He⁺, 18 bohr off the centre of a cavity of radius 20, m = 2: a two-sided bound from Temple's inequality, and the terms that raise the lower bound

An electron moves at distance a from a nucleus A of charge 2, fixed on the z axis at z = −9. Its distance from the point B on that axis at z = 9 is b, and a hard wall confines it to b ≤ 20. E is the lowest level with angular momentum 2 about the z axis. In atomic units
  H = −∇²/2 + V, with V = −2/a.
The task is to bound E from both sides, without a basis set. Proved bounds are rounded outwards at each step, starting from unrounded values. The window and the final percentages come from the printed energies, and a number after “at most” is rounded up.

The configurations are |a − b| ≤ 18 ≤ a + b with b ≤ 20. Let c = (a² + b² − 324)/(2ab), the cosine of the angle between the directions to A and B. The lowest state is unique and has no nodes beyond those that its symmetry forces, so it is χ times a function of a and b, where χ = (x + iy)². As ∇²χ = 0, ∇²(χf) = χΔf, where Δf = ∇²f + 2∇χ·∇f/χ. Then
  |∇a|² = 1, |∇b|² = 1, ∇a·∇b = c, Δa = 6/a, Δb = 6/b.

Let E₁ be the next level among states of this form, or the start of their continuum if there is none. On these states (H − E)(H − E₁) ≥ 0, as no level lies between. For a trial state with mean ⟨H⟩ < E₁ and variance σ² = ⟨H²⟩ − ⟨H⟩², that gives
  ⟨H⟩ − σ²/(E₁ − ⟨H⟩) ≤ E ≤ ⟨H⟩ (Temple's inequality).
E₁ may be replaced by a proved lower bound that is still above ⟨H⟩, but not by a variational estimate, which is too high. So first bound E₁ from below.

Share the kinetic energy between K = −κ∇²/2 − 2/a and L = −η²∇²/2, with κ + η² = 1.
Take K first, without the wall. This is hydrogen-like, with levels −2/(κn²), and among all states with this angular momentum about the axis there is one with n = 3 below those with n = 4. So its two lowest levels are at least K₀ = −2/(9κ) and K₁ = −1/(8κ).
Now take L. The kinetic energy's levels are η²j²/800, where for the two lowest of this symmetry j is the first zero of the Bessel function of order 5/2 (j² > 33.21) or 7/2 (j² > 48.83). So its two lowest levels are at least L₀ = 0.04151η² and L₁ = 0.06103η².
By Weyl's inequality, E₁ is at least K₁ + L₀ and at least K₀ + L₁. Scan η from 0 to 0.95 in steps of 0.05. Some of the results, including the best, are:
  η | K₁ + L₀ | K₀ + L₁
  0 | −0.1250 | −0.2223
  0.3 | −0.1337 | −0.2388
  0.6 | −0.1804 | −0.3253
  0.9 | −0.6243 | −1.1202
The best is η = 0, which proves E₁ ≥ −0.1250.

So use E₁ ≥ −0.125. Now take ψ = χwP exp(−S), where w = 400 − b² vanishes on the wall. For any function g,
  H(χg exp(−S)) = χ(Wg + ∇S·∇g − Δg/2) exp(−S), with W = V + ΔS/2 − |∇S|²/2.
The variance is the mean square of Hψ/ψ − ⟨H⟩, the deviation of the local energy. Each round shows how much of it lies in a few regions, but chooses its term by scanning a fixed list of 12 terms for P and 2 for S. A constant in a denominator is tried at two values, and the better is used. Terms are ranked by the lower bound that they give. The best term, one of the next four, the one with the lowest ⟨H⟩ and a few drawn at random are shortlisted and optimized more thoroughly, and the best of them is kept. A large variational calculation, which is no part of the proof, is done first to set the regions and the constants, to measure gains and to judge when to stop.
The tables below are only computed. Those of the shortlists use unrounded values, and leave out near-ties with the best. For each state that is kept, P is optimized again after S is rounded, and ⟨H⟩ and σ² are enclosed by quadrature with rigorous error bounds.

Start with S = 0.52a and P = 1.
Then ⟨H⟩ ≈ −0.15044 and σ² ≤ 8.02×10⁻⁴. Temple's correction is at most 8.02×10⁻⁴/0.0254 ≤ 0.0316, which proves −0.1821 ≤ E ≤ −0.1504.

Round 1. The variance in a few regions, which may overlap, is:
  region | probability | share of σ² | mean deviation there
  a < 3 | 4% | 49% | −0.08
  a > 9.4 | 14% | 3% | 0.007
  b > 18 | 9% | 69% | −0.048
With all the parameters optimized again for each shortlisted term:
  term | its coefficient | ⟨H⟩ | σ² | lower bound
  ab⁴ in P | 0.00000052 | −0.15315 | 5.90×10⁻⁴ | −0.1741
  b⁴ in P | 0.0000058 | −0.15418 | 3.33×10⁻⁴ | −0.1656
  b² in P | 0.0047 | −0.15382 | 4.44×10⁻⁴ | −0.1692
  b²/(3 + a) in P | 0.029 | −0.15344 | 3.70×10⁻⁴ | −0.1664
  ab² in P | 0.00026 | −0.15253 | 6.61×10⁻⁴ | −0.1765
  a² in S | −0.0055 | −0.14977 | 7.17×10⁻⁴ | −0.1787
Keep b⁴ in P. Rounded, S = 0.59a and P = 1 + 0.000006b⁴.
Then ⟨H⟩ ≈ −0.15417 and σ² ≤ 3.34×10⁻⁴. Temple's correction is at most 3.34×10⁻⁴/0.0291 ≤ 0.0115, which proves −0.1657 ≤ E ≤ −0.1541.

Round 2. The variance in a few regions, which may overlap, is:
  region | probability | share of σ² | mean deviation there
  a < 3 | 7% | 60% | −0.023
  a > 9.4 | 6% | 3% | −0.009
  b > 18 | 15% | 82% | −0.002
With all the parameters optimized again for each shortlisted term:
  term | its coefficient | ⟨H⟩ | σ² | lower bound
  a² in P | 0.021 | −0.15432 | 2.41×10⁻⁴ | −0.1625
  a in P | 0.12 | −0.15424 | 2.96×10⁻⁴ | −0.1644
  b² in P | −0.0025 | −0.15430 | 2.87×10⁻⁴ | −0.1641
  a³b² in P | 0.00000049 | −0.15423 | 3.27×10⁻⁴ | −0.1654
  ab⁴ in P | −0.00000058 | −0.15436 | 2.83×10⁻⁴ | −0.1640
Keep a² in P, although ab⁴ in P gives a lower ⟨H⟩. Rounded, S = 0.66a and P = 1 + 0.000009b⁴ + 0.02a².
Then ⟨H⟩ ≈ −0.154303 and σ² ≤ 2.43×10⁻⁴. Temple's correction is at most 2.43×10⁻⁴/0.0293 ≤ 0.00830, which proves −0.16261 ≤ E ≤ −0.15430.

Round 3. The variance in a few regions, which may overlap, is:
  region | probability | share of σ² | mean deviation there
  a < 3 | 7% | 52% | −0.016
  a > 9.4 | 9% | 2% | 0.0043
  b > 18 | 14% | 81% | −0.001
With all the parameters optimized again for each shortlisted term:
  term | its coefficient | ⟨H⟩ | σ² | lower bound
  b²/(10 + a) in P | −0.032 | −0.15449 | 2.03×10⁻⁴ | −0.1614
  ab⁴ in P | −0.00000056 | −0.15430 | 2.35×10⁻⁴ | −0.1623
  b² in P | −0.0036 | −0.15447 | 1.84×10⁻⁴ | −0.1607
  a³b² in P | no gain (meaning under about 1% of what is left to gain)
  1/(10 + a) in P | −4.7 | −0.15444 | 2.30×10⁻⁴ | −0.1623
  b² in S | −0.00036 | −0.15435 | 2.38×10⁻⁴ | −0.1625
Keep b² in P, although b²/(10 + a) in P gives a lower ⟨H⟩. Rounded, S = 0.7a and P = 1 + 0.000011b⁴ + 0.013a² − 0.004b².
Then ⟨H⟩ ≈ −0.154445 and σ² ≤ 1.88×10⁻⁴. Temple's correction is at most 1.88×10⁻⁴/0.0294 ≤ 0.00640, which proves −0.16085 ≤ E ≤ −0.15444.
In one more round, the best term closes less than a fifth of the gap from the last table's best bound to the large calculation's E, so stop here.

The window is 0.0064 wide. The large variational calculation gives E ≈ −0.15480 and E₁ ≤ −0.0862 (computed). So 94% of the window lies below E, and a better bound on E₁ could cut Temple's correction by at most 57%.